Two-electron density-matrix bounds for LiSiH₃ with Si–H at 2.6 Å, (6e, 6o)

The model geometry is C3v, with these bond lengths in Å: Li–Si 2.47; each Si–H 1.51. Angle: H1–Si–H2 102°. From there Si–H1, Si–H2 and Si–H3 are set to 2.6 Å, the pieces moving rigidly. H is the Coulomb Hamiltonian of 6 electrons in the 6 natural orbitals of a ¹A′ CASSCF/cc-pVDZ solution, with 7 inner orbitals (6 a′, 1 a″) kept full. This finite model is defined by its integrals in double precision, and its lower bounds say nothing about the continuum.

Orbitals (Cs labels; main atomic weights):
1 (a′): σ(Li–Si, Si–H); H 1s 46%, Si 3p 46%
2 (a′): σ(Si–H1); H1 1s 40%, Si 3p 39%
3 (a″): σ(Si–H2, Si–H3); H2/H3 1s 60%, Si 3p 39%
4 (a′): σ*(Si–H); H 1s 52%, Si 3p 34%
5 (a′): σ*(Si–H1); Si 3p 58%, H1 1s 27%
6 (a″): σ*(Si–H2, Si–H3); Si 3p 58%, H2/H3 1s 40%

The determinant Φ with occupations |222000⟩ lies at −297.7528 hartree. E is H's lowest singlet eigenvalue, in millihartree (mEh) from there, and −E will be called the correlation energy. How closely does each positivity condition bound E, and what does it forbid?

Energy bounds are rounded outwards (lower ones down, upper ones up). The gaps and percentages that follow come from the printed numbers, and are rounded down where marked ≥.

⟨H⟩ is linear in the one- and two-electron density matrices (the moments), so its minimum under conditions that every state obeys is a lower bound, here certified in interval arithmetic. The minimizing moments are called the optimum. With annihilators a, occupations n = a†a and their total N, ⟨B†B⟩ ≥ 0 for any linear combination B of monomials aa (D), a†a† (Q) or a†a (G). For aaa (T1) or a†aa (T2), the three-electron terms cancel in ⟨B†B + BB†⟩ ≥ 0. The moments are spin-invariant, and obey the sum rules ⟨X(N − 6)⟩ = ⟨XS_z⟩ = 0 for X = 1 or a†a. So the 6 electrons form 6 singlet and 9 triplet pairs, as do the 6 holes. The 204 distinct moments fill blocks of these sizes.
operators | A′ | A″
D, Q, spin 0 | 13 | 8
D, Q, spin 1 | 7 | 8
G, spin 0 | 20 | 16
G, spin 1 | 20 | 16
T1, spin 1/2 | 36 | 34
T1, spin 3/2 | 8 | 12
T2, spin 1/2 | 112 | 104
T2, spin 3/2 | 44 | 46

H couples Φ by V = 98 mEh to a function with occupations |112110⟩ that lies Δ = 479 above it, so those two alone reach about Δ/2 − √(V² + Δ²/4) = −19. Full CI (95 ¹A′ functions) gives a state Ψ with the leading weights |222000⟩ 0.679, |112110⟩ 0.050, |121101⟩ 0.050, |202020⟩ 0.028, |220002⟩ 0.028, |022200⟩ 0.026 and occupations 1.770, 1.754, 1.754, 0.296, 0.212, 0.212. Ψ proves E ≤ −153.2661 and is numerically exact, so a lower bound's gap to that is its own slack. Among cheaper upper bounds, CISD (31 functions) gives −127, CISDT (64 functions) gives −128 and CISDTQ (89 functions) gives −151.55.

In the ladder, Pauli caps each spin orbital at one electron. An eigenvalue is the least value of a condition's mean square over B with coefficients of norm 1, and the last column has those below −10⁻⁵ of the next two conditions, at each optimum.
conditions | E ≥ | gap | gap over −E | seconds | eigenvalues
D | −907 | 753.7339 | 492% | 0.02 | Q −1.5, G −2.4
D+Pauli | −894 | 740.7339 | 483% | 0.02 | Q −1.0, G −1.5
DQ | −291.6 | 138.3339 | 90% | 0.02 | G −1.8, T1 −0.44
DG | −159.78 | 6.5139 | 4.3% | 0.03 | Q −0.090, T1 −0.076
DQG | −158.19 | 4.9239 | 3.2% | 0.05 | T1 −0.033, T2 −0.050
DQG+T1 | −154.672 | 1.4059 | 0.92% | 0.07 | T2 −0.0072
DQG+T2 | −153.4133 | 0.1472 | 0.096% | 0.3 | T1 −0.00009
DQG+T1+T2 | −153.3951 | 0.1290 | 0.084% | 0.4 | –

D alone lets orbital 3 [σ(Si–H2, Si–H3)] hold 2.21 electrons, and Pauli closes 1.7% of the D gap.

The D+Pauli optimum violates Q, for example on orbitals 1 [σ(Li–Si, Si–H)], 2 [σ(Si–H1)] and 3 [σ(Si–H2, Si–H3)]. Take B₁ = a†₃↑a†₃↓ and B₂ = a†₁↑a†₂↓.
rounded mean of | Ψ | D+Pauli
B₁†B₁ = (1−n₃↑)(1−n₃↓) = 1 − n₃↑ − n₃↓ + n₃↑n₃↓ | 0.071 | −0.024
B₂†B₂ = (1−n₁↑)(1−n₂↓) = 1 − n₁↑ − n₂↓ + n₁↑n₂↓ | 0.046 | −0.087
B₁†B₂ = a₃↓a₃↑a†₁↑a†₂↓ = a†₁↑a†₂↓a₃↓a₃↑ | 0.022 | −0.366
The last column's −0.087 for B₂ is already impossible, and the cross term makes it worse. For B = B₁ + B₂, ⟨B†B⟩ = −0.024 − 0.087 − 2×0.366 = −0.843, against 0.161 in Ψ. In all, Q closes 81% of the D+Pauli gap. Imposing this 2×2 block alone gives E ≥ −860, or 5.6% of the gain from Q. All of Q on these 3 orbitals gives E ≥ −702, or 32% of that gain.

The DQ optimum violates G, for example on orbitals 1 [σ(Li–Si, Si–H)], 2 [σ(Si–H1)], 3 [σ(Si–H2, Si–H3)], 4 [σ*(Si–H)], 5 [σ*(Si–H1)] and 6 [σ*(Si–H2, Si–H3)]. Take B₁ = a†₅↑a₂↑, B₂ = a†₃↓a₆↓ and B₃ = a†₁↑a₄↑.
rounded mean of | Ψ | DQ
B₁†B₁ = n₂↑(1−n₅↑) = n₂↑ − n₂↑n₅↑ | 0.840 | 0.700
B₂†B₂ = (1−n₃↓)n₆↓ = n₆↓ − n₃↓n₆↓ | 0.069 | 0.300
B₃†B₃ = (1−n₁↑)n₄↑ = n₄↑ − n₁↑n₄↑ | 0.070 | 0.299
B₁†B₂ = a†₂↑a₅↑a†₃↓a₆↓ = a†₂↑a†₃↓a₆↓a₅↑ | 0.065 | 0.461
B₁†B₃ = a†₂↑a₅↑a†₁↑a₄↑ = a†₁↑a†₂↑a₅↑a₄↑ | −0.012 | 0.457
B₂†B₃ = a†₆↓a₃↓a†₁↑a₄↑ = −a†₁↑a†₆↓a₄↑a₃↓ | −0.006 | −0.062
For B = B₁ − B₂ − B₃, the last column gives ⟨B†B⟩ = 0.700 + 0.300 + 0.299 − 2×0.461 − 2×0.457 − 2×0.062 = −0.661, against 0.861 in Ψ. In all, G closes 96% of the DQ gap. Imposing this 3×3 block alone gives E ≥ −287.5, or 3.1% of the gain from G.

The DG optimum violates Q, for example on orbitals 1 [σ(Li–Si, Si–H)] and 4 [σ*(Si–H)]. Take B₁ = a†₄↑a†₄↓ and B₂ = a†₁↑a†₁↓.
rounded mean of | Ψ | DG
B₁†B₁ = (1−n₄↑)(1−n₄↓) = 1 − n₄↑ − n₄↓ + n₄↑n₄↓ | 0.778 | 0.786
B₂†B₂ = (1−n₁↑)(1−n₁↓) = 1 − n₁↑ − n₁↓ + n₁↑n₁↓ | 0.049 | 0.034
B₁†B₂ = a₄↓a₄↑a†₁↑a†₁↓ = a†₁↑a†₁↓a₄↓a₄↑ | −0.166 | −0.232
In the last column the cross term's size exceeds the Cauchy–Schwarz limit √(0.786×0.034) = 0.163. For B = B₁ + 3B₂, ⟨B†B⟩ = 0.786 + 9×0.034 − 6×0.232 = −0.300, against 0.223 in Ψ. In all, Q closes 24% of the DG gap. Imposing this 2×2 block alone gives E ≥ −159.74, or 2.5% of the gain from Q. All of Q on these 2 orbitals gives E ≥ −159.60, or 11% of that gain.

The DQG optimum violates T1, for example on orbitals 3 [σ(Si–H2, Si–H3)], 4 [σ*(Si–H)], 5 [σ*(Si–H1)] and 6 [σ*(Si–H2, Si–H3)]. Take B₁ = a₄↓a₄↑a₃↑, B₂ = a₅↑a₄↓a₃↑ and B₃ = a₆↓a₆↑a₃↑ (braces are anticommutators).
rounded mean of | Ψ | DQG
{B₁†, B₁} = n₃↑n₄↑n₄↓ + (1−n₃↑)(1−n₄↑)(1−n₄↓) = 1 − n₃↑ − n₄↑ − n₄↓ + n₃↑n₄↑ + n₃↑n₄↓ + n₄↑n₄↓ | 0.0907 | 0.1127
{B₂†, B₂} = n₃↑n₄↓n₅↑ + (1−n₃↑)(1−n₄↓)(1−n₅↑) | 0.0964 | 0.0955
{B₃†, B₃} = n₃↑n₆↑n₆↓ + (1−n₃↑)(1−n₆↑)(1−n₆↓) | 0.0340 | 0.0149
{B₁†, B₂} = −[n₃↑n₄↓ − (1−n₃↑)(1−n₄↓)]a†₄↑a₅↑ = (1 − n₃↑ − n₄↓)a†₄↑a₅↑ | −0.0209 | −0.0199
{B₁†, B₃} = [n₃↑ + (1−n₃↑)]a†₄↑a†₄↓a₆↓a₆↑ = a†₄↑a†₄↓a₆↓a₆↑ | 0.0348 | 0.0432
{B₂†, B₃} = [n₃↑ + (1−n₃↑)]a†₄↓a†₅↑a₆↓a₆↑ = a†₄↓a†₅↑a₆↓a₆↑ | 0.0205 | 0.0218
For B = B₁ + B₂ − 2B₃, the last column gives ⟨B†B + BB†⟩ = 0.1127 + 0.0955 + 4×0.0149 − 2×0.0199 − 4×0.0432 − 4×0.0218 = −0.0320, against 0.0601 in Ψ. In all, T1 closes 71% of the DQG gap. Imposing this 3×3 block alone gives E ≥ −158.13, or 1.7% of the gain from T1. All of T1 on these 4 orbitals gives E ≥ −157.98, or 6.0% of that gain.

The DQG optimum violates T2, for example on orbitals 2 [σ(Si–H1)], 4 [σ*(Si–H)], 5 [σ*(Si–H1)] and 6 [σ*(Si–H2, Si–H3)]. Take B₁ = a†₅↓a₄↑a₂↑, B₂ = a†₆↓a₆↑a₂↑ and B₃ = a†₄↓a₅↑a₂↑.
rounded mean of | Ψ | DQG
{B₁†, B₁} = n₂↑n₄↑(1−n₅↓) + (1−n₂↑)(1−n₄↑)n₅↓ = n₅↓ + n₂↑n₄↑ − n₂↑n₅↓ − n₄↑n₅↓ | 0.115 | 0.149
{B₂†, B₂} = n₂↑n₆↑(1−n₆↓) + (1−n₂↑)(1−n₆↑)n₆↓ | 0.050 | 0.045
{B₃†, B₃} = n₂↑(1−n₄↓)n₅↑ + (1−n₂↑)n₄↓(1−n₅↑) | 0.037 | 0.018
{B₁†, B₂} = [n₂↑ + (1−n₂↑)]a†₄↑a†₆↓a₆↑a₅↓ = a†₄↑a†₆↓a₆↑a₅↓ | 0.021 | 0.022
{B₁†, B₃} = −[n₂↑ + (1−n₂↑)]a†₄↑a†₄↓a₅↓a₅↑ = −a†₄↑a†₄↓a₅↓a₅↑ | −0.035 | −0.043
{B₂†, B₃} = [n₂↑ + (1−n₂↑)]a†₄↓a†₆↑a₆↓a₅↑ = a†₄↓a†₆↑a₆↓a₅↑ | 0.021 | 0.022
For B = B₁ − B₂ + 2B₃, the last column gives ⟨B†B + BB†⟩ = 0.149 + 0.045 + 4×0.018 − 2×0.022 − 4×0.043 − 4×0.022 = −0.038, against 0.047 in Ψ. In all, T2 closes 97% of the DQG gap. Imposing this 3×3 block alone gives E ≥ −158.10, or 1.9% of the gain from T2. All of T2 on these 4 orbitals gives E ≥ −157.67, or 11% of that gain.

The DQG+T1 optimum violates T2, for example on orbitals 4 [σ*(Si–H)], 5 [σ*(Si–H1)] and 6 [σ*(Si–H2, Si–H3)]. Take B₁ = a†₅↓a₅↑a₄↑ and B₂ = a†₆↓a₆↑a₄↑.
rounded mean of | Ψ | DQG+T1
{B₁†, B₁} = n₄↑n₅↑(1−n₅↓) + (1−n₄↑)(1−n₅↑)n₅↓ = n₅↓ + n₄↑n₅↑ − n₄↑n₅↓ − n₅↑n₅↓ | 0.01564 | 0.01844
{B₂†, B₂} = n₄↑n₆↑(1−n₆↓) + (1−n₄↑)(1−n₆↑)n₆↓ | 0.01564 | 0.01844
{B₁†, B₂} = [n₄↑ + (1−n₄↑)]a†₅↑a†₆↓a₆↑a₅↓ = a†₅↑a†₆↓a₆↑a₅↓ | −0.01483 | −0.01869
In the last column the cross term's size exceeds the Cauchy–Schwarz limit √(0.01844×0.01844) = 0.01844. For B = B₁ + B₂, ⟨B†B + BB†⟩ = 0.01844 + 0.01844 − 2×0.01869 = −0.00050, against 0.00162 in Ψ. In all, T2 closes 91% of the DQG+T1 gap. Imposing this 2×2 block alone gives E ≥ −154.665, or 0.5% of the gain from T2. All of T2 on these 3 orbitals gives E ≥ −154.665, or 0.5% of that gain.

The optima's moments, here and above, are uncertified. In this selection, n with no arrow counts both spins, and S is an orbital's spin.
rounded mean of | Ψ | DQG+T1+T2 | DQG+T1 | DQG | DQ
n₁ | 1.770 | 1.769 | 1.764 | 1.744 | 1.402
n₂, n₃ | 1.754 | 1.754 | 1.753 | 1.748 | 1.399
n₄ | 0.296 | 0.297 | 0.298 | 0.314 | 0.598
n₅, n₆ | 0.212 | 0.213 | 0.217 | 0.223 | 0.601
a†₅↑a†₅↓a₂↓a₂↑ | −0.181 | −0.182 | −0.190 | −0.214 | −0.409
a†₄↑a†₄↓a₁↓a₁↑ | −0.166 | −0.168 | −0.175 | −0.220 | −0.428
a†₄↑a†₄↓a₂↓a₂↑ | −0.111 | −0.110 | −0.108 | −0.100 | 0.115
S₄·S₅ | −0.055 | −0.055 | −0.055 | −0.057 | 0.084
S₁·S₂ | −0.049 | −0.049 | −0.052 | −0.039 | 0.077

So −153.3951 ≤ E ≤ −153.2661. CISD provably holds at least 127/158.19 ≥ 80.2% of the correlation energy by DQG, and 127/153.3951 ≥ 82.7% by DQG+T1+T2.